# Onsager's bound, improved by the squares of the random-phase approximation: 5 electrons in 4 orbitals of the radical [CH2]C(C)=N with its C2–N bond stretched to 2.00 Å

The radical C₃H₆N (SMILES [CH2]C(C)=N, with its heavy atoms numbered from the left), with its C2–N bond stretched from 1.30 to 2.00 Å. We keep 5 electrons in 4 localized ROHF/cc-pVDZ orbitals of the doublet, and freeze the other 26. Filled in the mean field: 1 = sp(N), 2 = σ(C2–N). Half filled: 3 = p(N). Empty: 4 = σ*(C2–N).

H = Σ h_pq E_pq + ½ Σ (pq|rs) (E_pq E_rs − δ_qr E_ps), where E_pq = a†_p↑ a_q↑ + a†_p↓ a_q↓. It is defined by these rounded integrals, in millihartree, with h_pq = h_qp and (pq|rs) = (qp|rs) = (rs|pq). Any others are zero.
h11 = −2900, h22 = −2393, h33 = −2568, h44 = −1955, h12 = −185, h14 = 59, h24 = 470
(11|11) = 771, (11|22) = 459, (11|33) = 629, (11|44) = 456, (22|22) = 550, (22|33) = 471, (22|44) = 534, (33|33) = 675, (33|44) = 458, (44|44) = 568
(12|12) = 39, (13|13) = 94, (14|14) = 43, (23|23) = 25, (24|24) = 174, (34|34) = 20
(11|12) = 2, (11|14) = 11, (11|24) = −166, (22|12) = 41, (22|14) = −40, (22|24) = −28, (33|12) = 16, (33|14) = −7, (33|24) = −160, (44|12) = 27, (44|14) = −34, (44|24) = 7
(12|14) = −39, (12|24) = −9, (13|23) = 18, (13|34) = −14, (14|24) = −4, (23|34) = −20

Proved bounds are rounded outwards, the gaps between them come from the printed numbers, and a number after “at most” is rounded up. Means, estimates and other approximate numbers below are rounded one at a time, so a list of them can miss its exact total in the last digit, and one that shows as zero may just be small. The bounds and gains that are used to compare choices come from unrounded coefficients, so a proof with rounded ones can differ from them. Choices that are combined are tuned again together, so their gains do not simply add.

The aim is to bound the lowest energy E of 5 electrons from below, by writing H as nonnegative operators plus a one-electron operator. Write E12 for E_pq with p = 1 and q = 2, n1 = E11, T12 = E12 + E21 and |A|² = A†A.

## The repulsion as a sum of squares

Measure the densities from their mean-field values: δn1 = n1 − 2, δn2 = n2 − 2, δn3 = n3 − 1 and δn4 = n4. Let X_pq be δn_p for p = q and T_pq for p < q, and W = ½ Σ (pq|rs) X_pq X_rs, summed over p ≤ q and r ≤ s. Then H − W = Σ h_pq E_pq + J − S. Here J is the mean field's Hartree potential less its Hartree energy, and S = ½ Σ (pr|rq) E_pq is the self-interaction:
J = −7015.5 + 3089 n1 + 2489 n2 + 2875 n3 + 2438 n4 + 102 T12 − 65 T14 − 548 T24
S = 473.5 n1 + 394 n2 + 407 n3 + 402.5 n4 + 28.5 T12 − 23 T14 − 40 T24

Completing the square in each X in turn (a Cholesky factorization) writes W as a sum of squares of Hermitian operators, whose weights are all positive: δn1 386, δn2 138, δn3 64, δn4 25, T12 15, T13 47, T14 1.1, T23 11, T24 34, T34 2.0. Dropping W, as Onsager did, leaves
H ≥ −7015.5 − 284.5 n1 − 298 n2 − 100 n3 + 80.5 n4 − 111.5 T12 + 17 T14 − 38 T24
A one-electron operator is least when the lowest eigenvectors of its matrix are filled with two electrons each. Its eigenvalues, rounded down, are −403.5, −185.1, −100 and 86.5, so E ≥ −7015.5 − 2·403.5 − 2·185.1 − 100 = −8292.7. Here and below, weights and slacks are shown rounded, but the weights' signs and the bounds on the eigenvalues were checked in exact arithmetic.

## A trial state

H is small enough to diagonalize numerically, so we use the ground state and its energy to choose a short trial state, allowing up to seven configurations and 26 determinants in all. For an upper bound, mix these configurations, where |22↑0⟩ means a†_1↑ a†_1↓ a†_2↑ a†_2↓ a†_3↑ acting on the vacuum, and so on:
φ1 = |22↑0⟩
φ2 = |20↑2⟩
φ3 = |2↑↑↓⟩ − 2|2↑↓↑⟩ + |2↓↑↑⟩
φ4 = |↑↓↑2⟩ − |↓↑↑2⟩
φ5 = |02↑2⟩
The determinant |22↑0⟩ has the energy −2·2900 − 2·2393 − 2568 + 771 + 550 + 4·459 + 2·629 + 2·471 − 2·39 − 94 − 25 = −7994. By the Slater–Condon rules, the lower triangle of ⟨φi|H + 7994|φj⟩ is
φ1: 0
φ2: 174, 853
φ3: 60, −60, 1635
φ4: 8, −236, 42, 1977
φ5: 43, 39, 0, −158, 1449
Take ψ = 100 φ1 − 20 φ2 − 4 φ3 − 3 φ4 − 3 φ5. Then ⟨ψ|H + 7994|ψ⟩ = −411482 and ⟨ψ|ψ⟩ = 10523, so E ≤ −7994 − 411482/10523 ≤ −8033.1.

## Where the slack is

Dropping W treats every X as if it could stay at zero. But in |22↑0⟩ a transition density T_ia, from an orbital i to an emptier orbital a, has ⟨T_ia²⟩ = n_i − n_a, so the loss should be near ½ Σ (n_i − n_a)(ia|ia) = 0.5·94 + 43 + 0.5·25 + 174 + 0.5·20 = 286.5. The bounds are in fact about 259.6 apart, of which ⟨W⟩ in ψ is 216.2, and 43.4 is the one-electron operator's mean in ψ above its minimum.

## Squares that nearly vanish on the ground state

The de-excitation E_ia gives zero on the mean-field state, so a square built around it wastes little. With a little T_ia added, w E_ia + c T_ia = (w + c) E_ia + c E_ai has the form of an annihilation operator of the random-phase approximation. For any C = Σ c_pq X_pq and w > 0,
|w E_ia + C|²/w = w E_ai E_ia + ½ (T_ia C + C T_ia) + C²/w + ½ [E_ai − E_ia, C].
The two middle terms come out of W. The commutator is a one-electron operator, by [E_pq, E_rs] = δ_qr E_ps − δ_ps E_rq. The first term has to be paid for by the gap between the two orbitals' levels, which are the coefficients of n_i and n_a in the bound on H above. The operator E_ai E_ia is at most 2, and vanishes if a is empty or i is full, so for any split w = u + v with u, v ≥ 0,
2u (2 − n_i) + 2v n_a − w E_ai E_ia ≥ 0.
Subtracting this from H raises level i by 2u and lowers level a by 2v. For an estimate take C = c T_ia alone. It uses up the term ½ K T_ia² of W, where K = (ia|ia), when c + c²/w = K/2, and its commutator c (n_a − n_i) then gains c for each electron that i has more than a. The levels meet when 2w + 2c reaches their gap Δ, which gives c = KΔ/(2K + 2Δ).

| excitation i → a | K | Δ | c | w | estimated gain |
| --- | --- | --- | --- | --- | --- |
| 1 → 3 | 94 | 184.5 | 31 | 61 | 31 |
| 1 → 4 | 43 | 365 | 19.2 | 163 | 38 |
| 2 → 3 | 25 | 198 | 11 | 88 | 11 |
| 2 → 4 | 174 | 378.5 | 59.6 | 130 | 119 |
| 3 → 4 | 20 | 180.5 | 9 | 81 | 9 |

Excitations that share an orbital have to share its distance from the Fermi level, so begin with the best set that share none, leaving out any that gains under a tenth as much as the largest. That is 1 → 3 and 2 → 4, for an estimated gain of 150. Once T_ia² is used up, W can stay positive only if its other terms with T_ia go too. So each further X_pq enters C with about (ia|pq)/(1 + 2c/w), less whatever any other squares already take of that coupling. Since all the levels have to fit around one Fermi level, we take w and its split into u and v from a numerical optimization of every coefficient, and then tune them to suit this rule for C.

For 1 → 3 take u = 19 and v = 0:
76 − 38 n1 − 19 E31E13 ≥ 0
|19 E13 + C13|²/19 ≥ 0, with C13 = 21.8 T13 + 5 T23 − 4 T34
½ [E31 − E13, C13] = −21.8 n1 + 21.8 n3 − 2.5 T12 + 2 T14

For 2 → 4 take u = 20 and v = 35:
80 − 40 n2 + 70 n4 − 55 E42E24 ≥ 0
|55 E24 + C24|²/55 ≥ 0, with C24 = 46.5 T24 − 61 δn1 − 10 δn2 − 59 δn3 + 3 δn4 − 3 T12 − T14
½ [E42 − E24, C24] = −46.5 n2 + 46.5 n4 + 0.5 T12 − 1.5 T14 − 6.5 T24

Subtract all these nonnegative operators from H. An exact Cholesky factorization confirms that what remains of W is still a sum of squares. Its terms in the T_ia² are roughly
0.19 T13² + 21 T14² + 11 T23² + 1.2 T24² + 9.2 T34²
Dropping it leaves
H ≥ −7171.5 − 224.7 n1 − 211.5 n2 − 121.8 n3 − 36 n4 − 109.5 T12 + 16.5 T14 − 31.5 T24
Its eigenvalues, rounded down, are −328.2, −122, −121.8 and −22.2, so E ≥ −7171.5 − 2·328.2 − 2·122 − 121.8 = −8193.7.

The lower bound is at most 160.6 below the upper bound. Evaluating each nonnegative part in ψ shows where that slack lies.

| part | slack |
| --- | --- |
| the bound on E31E13 | 0.1 |
| the square for 1 → 3 | 26.8 |
| the bound on E42E24 | 5.5 |
| the square for 2 → 4 | 24.6 |
| what remains of W | 62.6 |
| the one-electron part | 41.0 |

## What to add next

- A square for another excitation takes its exchange integral out of W, but competes for the same gaps.
- The bound on E_ai E_ia is loose when both electrons have moved from i to a. Squares of pair operators can put that slack to use. A plain square leaves a loss of K − 2c = K²/(K + Δ), which is roughly twice the pair's true correlation energy, so they should win back about half of that.
- Any sum q of the δn is an integer, so q(q + 1) ≥ 0 and q(q − 1) ≥ 0. Subtracting a multiple of the first spends some of W to lower those orbitals' levels, and of the second to raise them, which can leave more room for u and v.
- A leftover term in T_ia lets the one-electron part mix i and a without paying any repulsion. Centring the squares on another density adds that density's potential, which can cancel the term.

With every coefficient optimized numerically, the inequalities used so far would give about −8190.6. The table has a selection of candidates. The last column is how much each candidate would add to that, optimized in the same way (computed, not proved).

| candidate | evidence | gain |
| --- | --- | --- |
| a square for 1 → 4 | what remains of W's T14² term is 39 in ψ, and level 4 is now 189 above level 1 | 31.6 |
| a square for 2 → 3 | what remains of W's T23² term is 11 in ψ, and level 3 is now 90 above level 2 | 0.2 |
| a square for 3 → 4 | what remains of W's T34² term is 9 in ψ, and level 4 is now 86 above level 3 | 5.8 |
| pair squares for 2 → 4 | ½ K²/(K + Δ) ≈ 27.4 | 17.6 |
| a downward shift of levels 2 and 4 | now at −212 and −36 | 0.0 |
| an upward shift of levels 2 and 4 | now at −212 and −36 | 0.0 |
| a downward shift of level 3 | now at −122 | 0.0 |
| an upward shift of level 3 | now at −122 | 7.7 |
| new centres | T24 has the coefficient −32, and level 4 is now 176 above level 2 | 38.5 |

Go through the best candidates in order of gain, keeping each that still adds enough to those already kept, up to three now and two more in a second and last round. What counts as enough is set afresh in each round, from its best gain and the distance to the upper bound. Take new centres, a square for 1 → 4 and pair squares for 2 → 4, for a bound of about −8117.5.

After that the others would add: a square for 2 → 3, 1.6; a square for 3 → 4, 3.1; a downward shift of levels 2 and 4, 0.0; an upward shift of levels 2 and 4, 0.0; a downward shift of level 3, 0.0; an upward shift of level 3, 6.9. None of these is much more than a tenth of the distance to the upper bound, so stop there.

## The improved proof

Start again from Onsager's form of H, with new weights and with operators D in place of the C. The weights are found as before, and the D follow the same rule as the C. With that rule and the rounding, the proof can fall short of the optimized bound.

With the pair operator P_p = a_p↓ a_p↑, the bound on E_ai E_ia still holds after subtracting 2u |P_i†|² + 2v |P_a|². Put in their place 2u |P_i† + t P_a†|² + 2v |P_a + t P_i|², which nearly vanish if −t is near the amplitude for moving the pair from i to a. Since 2 (P_a†P_i + P_i†P_a) = T_ia² − 2 E_ai E_ia + n_a − n_i, 2|P_i|² ≤ n_i and 2|P_a†|² ≤ 2 − n_a, that gives
2u (2 − n_i) + 2v n_a + ½ s (T_ia² + n_a − n_i) + u t² (2 − n_a) + v t² n_i − w E_ai E_ia ≥ 0,
where s = 2 (u + v) t and w = u + v + s. We round u t² and v t² up.

For 1 → 3 take u = 16 and v = 0:
64 − 32 n1 − 16 E31E13 ≥ 0
|16 E13 + D13|²/16 ≥ 0, with D13 = 20.5 T13 + 5 T23 − 4 T34
½ [E31 − E13, D13] = −20.5 n1 + 20.5 n3 − 2.5 T12 + 2 T14

For 2 → 4 take u = 3, v = 66 and s = 41, so that t ≈ 0.30:
12.6 − 20.6 n2 + 152.2 n4 + 20.5 T24² − 110 E42E24 ≥ 0
|110 E24 + D24|²/110 ≥ 0, with D24 = 46.6 T24 − 90 δn1 − 15 δn2 − 87 δn3 + 4 δn4 − 5 T12 − 1.8 T14
½ [E42 − E24, D24] = −46.6 n2 + 46.6 n4 + 0.9 T12 − 2.5 T14 − 9.5 T24

For 1 → 4 take u = 16 and v = 2:
64 − 32 n1 + 4 n4 − 18 E41E14 ≥ 0
|18 E14 + D14|²/18 ≥ 0, with D14 = 12.5 T14 + 3 δn1 − 17 δn2 − 4 δn3 − 14 δn4 − 16 T12 − 0.3 T24
½ [E41 − E14, D14] = −12.5 n1 + 12.5 n4 + 0.15 T12 + 8.5 T14 − 8 T24

To recentre, replace each X by X − x in the D and in what remains of W, and each E_ia in its square by E_ia − x_ia/2. These squares stay nonnegative, and the commutators don't change. The x are tuned numerically along with the weights, and x_ia tends to have the opposite sign to the leftover coefficient of T_ia:
−0.18 for δn1, −0.16 for δn2, 0.16 for δn3, 0.16 for δn4, 0.32 for T12, 0.06 for T14, 0.06 for T24
The old squares minus the new ones is linear in the X, and joins the one-electron part. It is Σ (pq|rs) x_pq (X_rs − ½ x_rs) + ½ Σ (w − 2s) x_ia (T_ia − ½ x_ia). That comes to
102.967 − 47.28 n1 − 0.78 n2 − 12.2 n3 + 3.66 n4 + 9.56 T12 − 11.74 T14 + 18.04 T24

Subtract all these nonnegative operators from H. An exact Cholesky factorization confirms that what remains of W is still a sum of squares. Its terms in the T_ia² are roughly
0.23 T13² + 0.29 T14² + 11 T23² + 0.15 T24² + 9.0 T34²
Dropping it leaves
H ≥ −7053.133 − 234.78 n1 − 231.58 n2 − 132.7 n3 − 131.14 n4 − 100.49 T12 − 2.74 T14 − 2.46 T24
Its eigenvalues, rounded down, are −333.8, −132.7, −132.7 and −131.1, so E ≥ −7053.133 − 2·333.8 − 2·132.7 − 132.7 = −8118.833.

The lower bound is at most 85.8 below the upper bound. Evaluating each nonnegative part in ψ shows where that slack lies.

| part | slack |
| --- | --- |
| the bound on E31E13 | 0.1 |
| the square for 1 → 3 | 28.3 |
| the bound on E42E24 | 3.3 |
| the square for 2 → 4 | 5.5 |
| the bound on E41E14 | 0.4 |
| the square for 1 → 4 | 17.4 |
| what remains of W | 23.9 |
| the one-electron part | 6.7 |
| rounding of the total and of the rows above | 0.2 |

## Result

So, rounding outwards, −8118.9 ≤ E ≤ −8033.1 is proved for this Hamiltonian. The window is 85.8 millihartree wide, against the 39.1 by which the upper bound lies below the mean-field determinant. Diagonalizing in floating point gives E ≈ −8033.5, which isn't part of the proof.

# The same method for 5 electrons in 4 orbitals of the radical [CH2]C(C)=N with its C2–N bond stretched to 2.85 Å

The radical C₃H₆N (SMILES [CH2]C(C)=N, with its heavy atoms numbered from the left), with its C2–N bond stretched from 1.30 to 2.85 Å. We keep 5 electrons in 4 localized ROHF/cc-pVDZ orbitals of the doublet, and freeze the other 26. Filled in the mean field: 1 = sp(N), 2 = σ(C2–N). Half filled: 3 = p(N). Empty: 4 = σ*(C2–N).

H = Σ h_pq E_pq + ½ Σ (pq|rs) (E_pq E_rs − δ_qr E_ps), where E_pq = a†_p↑ a_q↑ + a†_p↓ a_q↓. It is defined by these rounded integrals, in millihartree, with h_pq = h_qp and (pq|rs) = (qp|rs) = (rs|pq). Any others are zero.
h11 = −2866, h22 = −1935, h33 = −2484, h44 = −1717, h12 = −64, h14 = 40, h24 = 552
(11|11) = 763, (11|22) = 422, (11|33) = 644, (11|44) = 404, (22|22) = 417, (22|33) = 412, (22|44) = 424, (33|33) = 692, (33|44) = 392, (44|44) = 472
(12|12) = 50, (13|13) = 105, (14|14) = 47, (23|23) = 18, (24|24) = 184, (34|34) = 16
(11|12) = −11, (11|14) = 5, (11|24) = −195, (22|12) = 21, (22|14) = −20, (22|24) = −29, (33|12) = 1, (33|14) = −4, (33|24) = −189, (44|12) = 15, (44|14) = −19, (44|24) = 19
(12|14) = −48, (12|24) = 2, (13|23) = 6, (13|34) = −6, (14|24) = −3, (23|34) = −16

The aim is to bound the lowest energy E of 5 electrons from below, by writing H as nonnegative operators plus a one-electron operator.

## The repulsion as a sum of squares

Measure the densities from their mean-field values: δn1 = n1 − 2, δn2 = n2 − 2, δn3 = n3 − 1 and δn4 = n4. Then H − W = Σ h_pq E_pq + J − S.
J = −6506 + 3014 n1 + 2090 n2 + 2804 n3 + 2048 n4 + 21 T12 − 34 T14 − 637 T24
S = 482.5 n1 + 334.5 n2 + 415.5 n3 + 359.5 n4 + 6.5 T12 − 9 T14 − 37 T24

Completing the square in each X in turn (a Cholesky factorization) writes W as a sum of squares of Hermitian operators, whose weights are all positive: δn1 382, δn2 92, δn3 66, δn4 19, T12 22, T13 53, T14 0.030, T23 8.8, T24 25, T34 0.89. Dropping W, as Onsager did, leaves
H ≥ −6506 − 334.5 n1 − 179.5 n2 − 95.5 n3 − 28.5 n4 − 49.5 T12 + 15 T14 − 48 T24
Its eigenvalues, rounded down, are −349, −181.6, −95.5 and −12, so E ≥ −6506 − 2·349 − 2·181.6 − 95.5 = −7662.7.

## A trial state

H is small enough to diagonalize numerically, so we use the ground state and its energy to choose a short trial state, allowing up to seven configurations and 26 determinants in all. For an upper bound, mix these configurations, where |22↑0⟩ means a†_1↑ a†_1↓ a†_2↑ a†_2↓ a†_3↑ acting on the vacuum, and so on:
φ1 = |22↑0⟩
φ2 = |20↑2⟩
φ3 = |2↑↑↓⟩ − |2↑↓↑⟩
φ4 = |↑↓↑2⟩ − |↓↑↑2⟩
φ5 = |02↑2⟩
φ6 = 2|↑2↑↓⟩ − |↑2↓↑⟩ − |↓2↑↑⟩
The determinant |22↑0⟩ has the energy −2·2866 − 2·1935 − 2484 + 763 + 417 + 4·422 + 2·644 + 2·412 − 2·50 − 105 − 18 = −7329. By the Slater–Condon rules, the lower triangle of ⟨φi|H + 7329|φj⟩ is
φ1: 0
φ2: 184, 387
φ3: 24, −72, 210
φ4: 6, −88, 10, 1483
φ5: 47, 50, −48, −24, 1332
φ6: 3, 6, 105, 810, 57, 2637
Take ψ = 50 φ1 − 21 φ2 − 8 φ3 − 2 φ4 − φ5 + φ6. Then ⟨ψ|H + 7329|ψ⟩ = −252506 and ⟨ψ|ψ⟩ = 3084, so E ≤ −7329 − 252506/3084 ≤ −7410.8.

## Where the slack is

Dropping W treats every X as if it could stay at zero. But in |22↑0⟩ a transition density T_ia, from an orbital i to an emptier orbital a, has ⟨T_ia²⟩ = n_i − n_a, so the loss should be near ½ Σ (n_i − n_a)(ia|ia) = 0.5·105 + 47 + 0.5·18 + 184 + 0.5·16 = 300.5. The bounds are in fact about 251.9 apart, of which ⟨W⟩ in ψ is 179.1, and 72.7 is the one-electron operator's mean in ψ above its minimum. Rounding accounts for the remaining 0.1.

## Squares that nearly vanish on the ground state

| excitation i → a | K | Δ | c | w | estimated gain |
| --- | --- | --- | --- | --- | --- |
| 1 → 3 | 105 | 239 | 36.48 | 83 | 36 |
| 1 → 4 | 47 | 306 | 20.4 | 133 | 41 |
| 2 → 3 | 18 | 84 | 7 | 35 | 7 |
| 2 → 4 | 184 | 151 | 41.5 | 34 | 83 |
| 3 → 4 | 16 | 67 | 6.46 | 27 | 6 |

Excitations that share an orbital have to share its distance from the Fermi level, so begin with the best set that share none, leaving out any that gains under a tenth as much as the largest. That is 1 → 3 and 2 → 4, for an estimated gain of 119. Once T_ia² is used up, W can stay positive only if its other terms with T_ia go too. So each further X_pq enters C with about (ia|pq)/(1 + 2c/w), less whatever any other squares already take of that coupling.

For 1 → 3 take u = 50 and v = 0:
200 − 100 n1 − 50 E31E13 ≥ 0
|50 E13 + C13|²/50 ≥ 0, with C13 = 32 T13 + 2.6 T23 − 2.6 T34
½ [E31 − E13, C13] = −32 n1 + 32 n3 − 1.3 T12 + 1.3 T14

For 2 → 4 take u = 14 and v = 0:
56 − 28 n2 − 14 E42E24 ≥ 0
|14 E24 + C24|²/14 ≥ 0, with C24 = 29.5 T24 − 37.3 δn1 − 5.6 δn2 − 36.2 δn3 + 3.6 δn4 + 0.4 T12 − 0.6 T14
½ [E42 − E24, C24] = −29.5 n2 + 29.5 n4 + 0.3 T12 + 0.2 T14 − 4.6 T24

Subtract all these nonnegative operators from H. An exact Cholesky factorization confirms that what remains of W is still a sum of squares. Its terms in the T_ia² are roughly
0.020 T13² + 23 T14² + 8.9 T23² + 0.34 T24² + 7.9 T34²
Dropping it leaves
H ≥ −6762 − 202.5 n1 − 122 n2 − 127.5 n3 − 58 n4 − 48.5 T12 + 13.5 T14 − 43.4 T24
Its eigenvalues, rounded down, are −225.6, −128.1, −127.5 and −29, so E ≥ −6762 − 2·225.6 − 2·128.1 − 127.5 = −7596.9.

The lower bound is at most 186.1 below the upper bound.

| part | slack |
| --- | --- |
| the bound on E31E13 | 0.4 |
| the square for 1 → 3 | 21.0 |
| the bound on E42E24 | 4.9 |
| the square for 2 → 4 | 20.5 |
| what remains of W | 69.9 |
| the one-electron part | 69.2 |
| rounding of the total and of the rows above | 0.2 |

## What to add next

With every coefficient optimized numerically, the inequalities used so far would give about −7593.9. The table has a selection of candidates. The last column is how much each candidate would add to that, optimized in the same way (computed, not proved).

| candidate | evidence | gain |
| --- | --- | --- |
| a square for 1 → 4 | what remains of W's T14² term is 38 in ψ, and level 4 is now 145 above level 1 | 43.0 |
| a square for 2 → 3 | what remains of W's T23² term is 9 in ψ, and level 3 is now 6 below level 2 | 0.4 |
| a square for 3 → 4 | what remains of W's T34² term is 9 in ψ, and level 4 is now 70 above level 3 | 3.1 |
| pair squares for 2 → 4 | ½ K²/(K + Δ) ≈ 50.5 | 11.4 |
| a downward shift of levels 2 and 4 | now at −122 and −58 | 0.0 |
| an upward shift of levels 2 and 4 | now at −122 and −58 | 0.0 |
| a downward shift of level 3 | now at −128 | 0.0 |
| an upward shift of level 3 | now at −128 | 0.2 |
| new centres | T24 has the coefficient −43, and level 4 is now 64 above level 2 | 69.4 |

Take new centres and a square for 1 → 4, for a bound of about −7501.5.

After that the others would add: a square for 2 → 3, 0.1; a square for 3 → 4, 1.5; pair squares for 2 → 4, 12.0; a downward shift of levels 2 and 4, 1.0; an upward shift of levels 2 and 4, 0.0; a downward shift of level 3, 0.0; an upward shift of level 3, 5.9.

Take pair squares for 2 → 4 as well, for a bound of about −7489.5.

## The improved proof

Start again from Onsager's form of H, with new weights and with operators D in place of the C.

For 1 → 3 take u = 27 and v = 0:
108 − 54 n1 − 27 E31E13 ≥ 0
|27 E13 + D13|²/27 ≥ 0, with D13 = 26.4 T13 + 2 T23 − 2 T34
½ [E31 − E13, D13] = −26.4 n1 + 26.4 n3 − T12 + T14

For 2 → 4 take u = 0, v = 20 and s = 20, so that t ≈ 0.50:
−5 n2 + 50 n4 + 10 T24² − 40 E42E24 ≥ 0
|40 E24 + D24|²/40 ≥ 0, with D24 = 40.6 T24 − 64 δn1 − 10 δn2 − 62 δn3 + 6 δn4 − 0.7 T14
½ [E42 − E24, D24] = −40.6 n2 + 40.6 n4 + 0.35 T12 − 8 T24

For 1 → 4 take u = 31 and v = 0:
124 − 62 n1 − 31 E41E14 ≥ 0
|31 E14 + D14|²/31 ≥ 0, with D14 = 15.6 T14 + δn1 − 10 δn2 − 3 δn3 − 9 δn4 − 24 T12 − 0.5 T24
½ [E41 − E14, D14] = −15.6 n1 + 15.6 n4 + 0.25 T12 + 5 T14 − 12 T24

To recentre, replace each X by X − x in the D and in what remains of W, and each E_ia in its square by E_ia − x_ia/2. The x are tuned numerically along with the weights, and x_ia tends to have the opposite sign to the leftover coefficient of T_ia:
−0.1 for δn1, −0.52 for δn2, 0.24 for δn3, 0.36 for δn4, 0.44 for T12, 0.1 for T14, 0.16 for T24
The old squares minus the new ones is linear in the X, and joins the one-electron part. It is Σ (pq|rs) x_pq (X_rs − ½ x_rs) + ½ Σ (w − 2s) x_ia (T_ia − ½ x_ia). That comes to
65.0801 − 31.28 n1 − 4.92 n2 − 1.64 n3 + 10.86 n4 + 13.34 T12 − 13.25 T14 + 26.08 T24

Subtract all these nonnegative operators from H. An exact Cholesky factorization confirms that what remains of W is still a sum of squares. Its terms in the T_ia² are roughly
0.29 T13² + 0.037 T14² + 8.9 T23² + 0.18 T24² + 7.9 T34²
Dropping it leaves
H ≥ −6672.9199 − 207.78 n1 − 138.82 n2 − 123.54 n3 − 123.84 n4 − 35.76 T12 − 4.25 T14 − 1.92 T24
Its eigenvalues, rounded down, are −223.2, −123.8, −123.6 and −123.6, so E ≥ −6672.9199 − 2·223.2 − 2·123.8 − 123.6 = −7490.5199.

The lower bound is at most 79.8 below the upper bound.

| part | slack |
| --- | --- |
| the bound on E31E13 | 0.2 |
| the square for 1 → 3 | 26.3 |
| the bound on E42E24 | 2.0 |
| the square for 2 → 4 | 3.2 |
| the bound on E41E14 | 0.1 |
| the square for 1 → 4 | 20.6 |
| what remains of W | 23.5 |
| the one-electron part | 3.7 |
| rounding of the total and of the rows above | 0.2 |

## Result

So, rounding outwards, −7490.6 ≤ E ≤ −7410.8 is proved for this Hamiltonian. The window is 79.8 millihartree wide, against the 81.8 by which the upper bound lies below the mean-field determinant. Diagonalizing in floating point gives E ≈ −7412.1, which isn't part of the proof.